Proving the ground-state spin of a square-planar d⁷ complex as the hopping varies

The cluster has seven orbitals and 11 electrons, with model parameters in eV:
- ion A: orbitals xz, yz, xy, z² and x²−y² at ε = −27.8, with x²−y² raised by 0.5; U = 6, J = 0.8
- ligand L: orbitals z² and x²−y² at ε = 0; no interaction
Each atom has Σ εᵢnᵢ + U Σ nᵢ↑nᵢ↓, plus Kanamori's (U − 5J/2)nᵢnⱼ − 2J Sᵢ·Sⱼ + J(c†ᵢ↑c†ᵢ↓cⱼ↓cⱼ↑ + h.c.) for each pair of its orbitals. The hopping −t Σσ (c†ᵢσ cⱼσ + h.c.) has t = 0.8 for A(z²)–L(z²); t = 1.36 for A(x²−y²)–L(x²−y²). Ligand orbitals are named after the d orbitals whose symmetry they share.

Let H(λ) be this Hamiltonian with every hopping multiplied by λ. E(S) is the finite model's lowest energy with 11 electrons and total spin S. Which spin is lowest at each point of 1.2 ≤ λ ≤ 2.4?

Lower bounds are rounded down, intervals where the spin is proved are rounded inwards, and those that contain a crossing outwards. Percentages come from the printed intervals.

Values on a grid prove nothing in between, but each E is a minimum of functions linear in λ, and so is concave. It therefore lies above the chord through any two lower bounds, between their points, and below the straight line ⟨H(λ)⟩ of any one trial state, whose slope is that state's hopping energy per unit λ. The lower bounds below come from verified Cholesky factorizations (the numbers of multiplets are 112 for S = 1/2 and 35 for S = 3/2; 0.08 s in all), and the lines from the lowest state at each point, rounded upwards.

λ | E(1/2) ≥ | line above E(1/2) | E(3/2) ≥ | line above E(3/2)
1.2 | −107.3250 | −104.3476 − 2.481λ | −108.1988 | −106.6402 − 1.2987λ
1.9 | −109.1794 | −103.8807 − 2.7887λ | −109.2257 | −106.1819 − 1.6019λ
1.94 | −109.2912 | −103.8556 − 2.8018λ | −109.2900 | −106.1586 − 1.614λ
2.4 | −110.6110 | −103.5794 − 2.9297λ | −110.0605 | −105.9111 − 1.7288λ

The lines above E(3/2) from λ = 1.2 and 1.9 meet at λ ≈ 1.51154, at a height of −108.6032. The rival chord, under E(1/2), is at −108.1503 there and clears both ends too, so S = 3/2 on that whole interval. Between λ = 1.9 and 1.94, the chord under E(1/2) minus the line −106.1819 − 1.6019λ above E(3/2) goes from 0.04611 to −0.001614, which gives S = 3/2 from 1.9 up to 1.938. Between λ = 2.4 and 1.94, the chord under E(3/2) minus the line −103.5794 − 2.9297λ above E(1/2) goes from 0.55018 to −0.026982, which gives S = 1/2 from 2.4 down to 1.962. The points were chosen one at a time, each near the middle of a long stretch that was still open. Using every interval's chords and the lines from its two ends, they decide this much:

point added | proved | share of the range left open
1.2 and 2.4 | S = 3/2 on (1.2, 1.85); S = 1/2 on (2.01, 2.4) | 13%
1.9 | S = 3/2 on (1.2, 1.9365); S = 1/2 on (1.9416, 2.4) | 0.43%
1.94 | S = 3/2 on (1.2, 1.93878); S = 1/2 on (1.93909, 2.4) | 0.026%

The quartet and the doublet cross somewhere in 1.93878 ≤ λ ≤ 1.93909. At λ = 1.94 their lines' slopes are −1.614 and −2.8018, so raising λ favours the doublet.